Kerr modes with pair hopping on an infinite decorated chain of three sites per cell

The a are boson annihilation operators, with no limit on the numbers n = a†a. H is the sum of h over all shifts of the site numbers by multiples of 3. Enclose the ground-state energy per cell, e₀, for
  (a) h = −2a₁†a₁ + a₂†a₂ − 2a₃†a₃ + 7a₁†²a₁² + 9a₂†²a₂² + 7a₃†²a₃² − (2a₁² + 6a₂² + 3a₃² + 2a₂†²a₁² + 2a₄†²a₁² + 2a₃†²a₂² + h.c.)
  (b) h = −8a₁†a₁ + 4a₂†a₂ − 8a₃†a₃ + 4a₁†²a₁² + 5a₂†²a₂² + 5a₃†²a₃² − (8a₁² + 3a₂² + 8a₃² + a₂†²a₁² + a₄†²a₁² + a₃†²a₂² + h.c.)
  (c) h = −4a₁†a₁ − 2a₂†a₂ − 4a₃†a₃ + 4a₁†²a₁² + 4a₂†²a₂² + 5a₃†²a₃² − (4a₁² + 3a₂² + 4a₃² + a₂†²a₁² + a₄†²a₁² + a₃†²a₂² + h.c.)
  (d) h = 4a₂†a₂ + 4a₁†²a₁² + 5a₂†²a₂² + 4a₃†²a₃² − (8a₁² + 2a₂² + 8a₃² + a₂†²a₁² + a₄†²a₁² + a₃†²a₂² + h.c.)

Bounds are rounded outwards (lower ones down, upper ones up). Percentages come from the rounded numbers as printed.

(a) With |A|² = A†A, put each term that changes the n's into a square:
  (1/6)|3a₁² − 4a₂²|² = (3/2)a₁†²a₁² + (8/3)a₂†²a₂² − (2a₂†²a₁² + h.c.)
  2|a₁² − a₄²|² = 2a₁†²a₁² + 2a₄†²a₄² − (2a₄†²a₁² + h.c.)
  (1/3)|2a₂² − 3a₃²|² = (4/3)a₂†²a₂² + 3a₃†²a₃² − (2a₃†²a₂² + h.c.)
  |−2 + a₁²|² = 4 + a₁†²a₁² − (2a₁² + h.c.)
  (3/10)|−5 + 4a₂²|² = 15/2 + (24/5)a₂†²a₂² − (6a₂² + h.c.)
  3|−1 + a₃²|² = 3 + 3a₃†²a₃² − (3a₃² + h.c.)
Since a†²a² = n(n − 1), what is left, up to shifts, is −29/2 and a function of each whole number n:
  (1/2)n₁(n₁ − 1) − 2n₁ ≥ −3, at n₁ = 2
  (1/5)n₂(n₂ − 1) + n₂ ≥ 0, at n₂ = 0
  n₃(n₃ − 1) − 2n₃ ≥ −2, at n₃ = 1
The squares are nonnegative, so adding all this gives e₀ ≥ −39/2 = −19.5.

For an upper bound, take coherent states with α = (1.4, 1.2, 1) in every cell, which replace each a and a† by its α. Then ⟨h⟩ = −2·1.96 + 1.44 − 2 + 7·3.8416 + 9·2.0736 + 7 − 4·1.96 − 12·1.44 − 6 − 4·2.8224 − 4·3.8416 − 4·1.44 = −15.4624.

Hence −19.5 ≤ e₀ ≤ −15.4624, a gap of 26% of the trial energy's depth below the vacuum (at 0).

(b) Take
  (1/21)|3a₁² − 7a₂²|² = (3/7)a₁†²a₁² + (7/3)a₂†²a₂² − (a₂†²a₁² + h.c.)
  |a₁² − a₄²|² = a₁†²a₁² + a₄†²a₄² − (a₄†²a₁² + h.c.)
  (1/12)|4a₂² − 3a₃²|² = (4/3)a₂†²a₂² + (3/4)a₃†²a₃² − (a₃†²a₂² + h.c.)
  |−8 + a₁²|² = 64 + a₁†²a₁² − (8a₁² + h.c.)
  (1/7)|−7 + 3a₂²|² = 7 + (9/7)a₂†²a₂² − (3a₂² + h.c.)
  (8/3)|−3 + a₃²|² = 24 + (8/3)a₃†²a₃² − (8a₃² + h.c.)
What is left, up to shifts, is −95 and
  (4/7)n₁(n₁ − 1) − 8n₁ ≥ −32, at n₁ = 7
  (1/21)n₂(n₂ − 1) + 4n₂ ≥ 0, at n₂ = 0
  (19/12)n₃(n₃ − 1) − 8n₃ ≥ −29/2, at n₃ = 3
So e₀ ≥ −283/2 = −141.5.

For an upper bound, take coherent states with α = (2.6, 1.4, 1.6) in every cell. Then ⟨h⟩ = −8·6.76 + 4·1.96 − 8·2.56 + 4·45.6976 + 5·3.8416 + 5·6.5536 − 16·6.76 − 6·1.96 − 16·2.56 − 2·13.2496 − 2·45.6976 − 2·5.0176 = −120.7632.

Hence −141.5 ≤ e₀ ≤ −120.7632, a gap of 17% of the trial energy's depth below the vacuum (at 0).

(c) Take
  (1/15)|3a₁² − 5a₂²|² = (3/5)a₁†²a₁² + (5/3)a₂†²a₂² − (a₂†²a₁² + h.c.)
  |a₁² − a₄²|² = a₁†²a₁² + a₄†²a₄² − (a₄†²a₁² + h.c.)
  (1/6)|2a₂² − 3a₃²|² = (2/3)a₂†²a₂² + (3/2)a₃†²a₃² − (a₃†²a₂² + h.c.)
  (2/9)|−9 + 2a₁²|² = 18 + (8/9)a₁†²a₁² − (4a₁² + h.c.)
  (3/10)|−5 + 2a₂²|² = 15/2 + (6/5)a₂†²a₂² − (3a₂² + h.c.)
  (4/15)|−5 + 3a₃²|² = 20/3 + (12/5)a₃†²a₃² − (4a₃² + h.c.)
What is left, up to shifts, is −193/6 and
  (23/45)n₁(n₁ − 1) − 4n₁ ≥ −148/15, at n₁ = 4
  (7/15)n₂(n₂ − 1) − 2n₂ ≥ −16/5, at n₂ = 3
  (11/10)n₃(n₃ − 1) − 4n₃ ≥ −29/5, at n₃ = 2
So e₀ ≥ −1531/30 ≥ −51.0334.

For an upper bound, take coherent states with α = (2, 1.6, 1.4) in every cell. Then ⟨h⟩ = −4·4 − 2·2.56 − 4·1.96 + 4·16 + 4·6.5536 + 5·3.8416 − 8·4 − 6·2.56 − 8·1.96 − 2·10.24 − 2·16 − 2·5.0176 = −45.0928.

Hence −51.0334 ≤ e₀ ≤ −45.0928, a gap of 13% of the trial energy's depth below the vacuum (at 0).

(d) Take
  (1/2)|a₁² − 2a₂²|² = (1/2)a₁†²a₁² + 2a₂†²a₂² − (a₂†²a₁² + h.c.)
  |a₁² − a₄²|² = a₁†²a₁² + a₄†²a₄² − (a₄†²a₁² + h.c.)
  (1/6)|3a₂² − 2a₃²|² = (3/2)a₂†²a₂² + (2/3)a₃†²a₃² − (a₃†²a₂² + h.c.)
  (4/11)|−11 + 2a₁²|² = 44 + (16/11)a₁†²a₁² − (8a₁² + h.c.)
  (1/6)|−4 + 3a₂²|² = 8/3 + (3/2)a₂†²a₂² − (2a₂² + h.c.)
  (4/5)|−5 + 2a₃²|² = 20 + (16/5)a₃†²a₃² − (8a₃² + h.c.)
What is left, up to shifts, is −200/3 and
  (1/22)n₁(n₁ − 1) ≥ 0, at n₁ = 0
  4n₂ ≥ 0, at n₂ = 0
  (2/15)n₃(n₃ − 1) ≥ 0, at n₃ = 0
So e₀ ≥ −200/3 ≥ −66.6667.

For an upper bound, take coherent states with α = (2.2, 1.2, 1.6) in every cell. Then ⟨h⟩ = 4·1.44 + 4·23.4256 + 5·2.0736 + 4·6.5536 − 16·4.84 − 4·1.44 − 16·2.56 − 2·6.9696 − 2·23.4256 − 2·3.6864 = −56.2784.

Hence −66.6667 ≤ e₀ ≤ −56.2784, a gap of 18% of the trial energy's depth below the vacuum (at 0).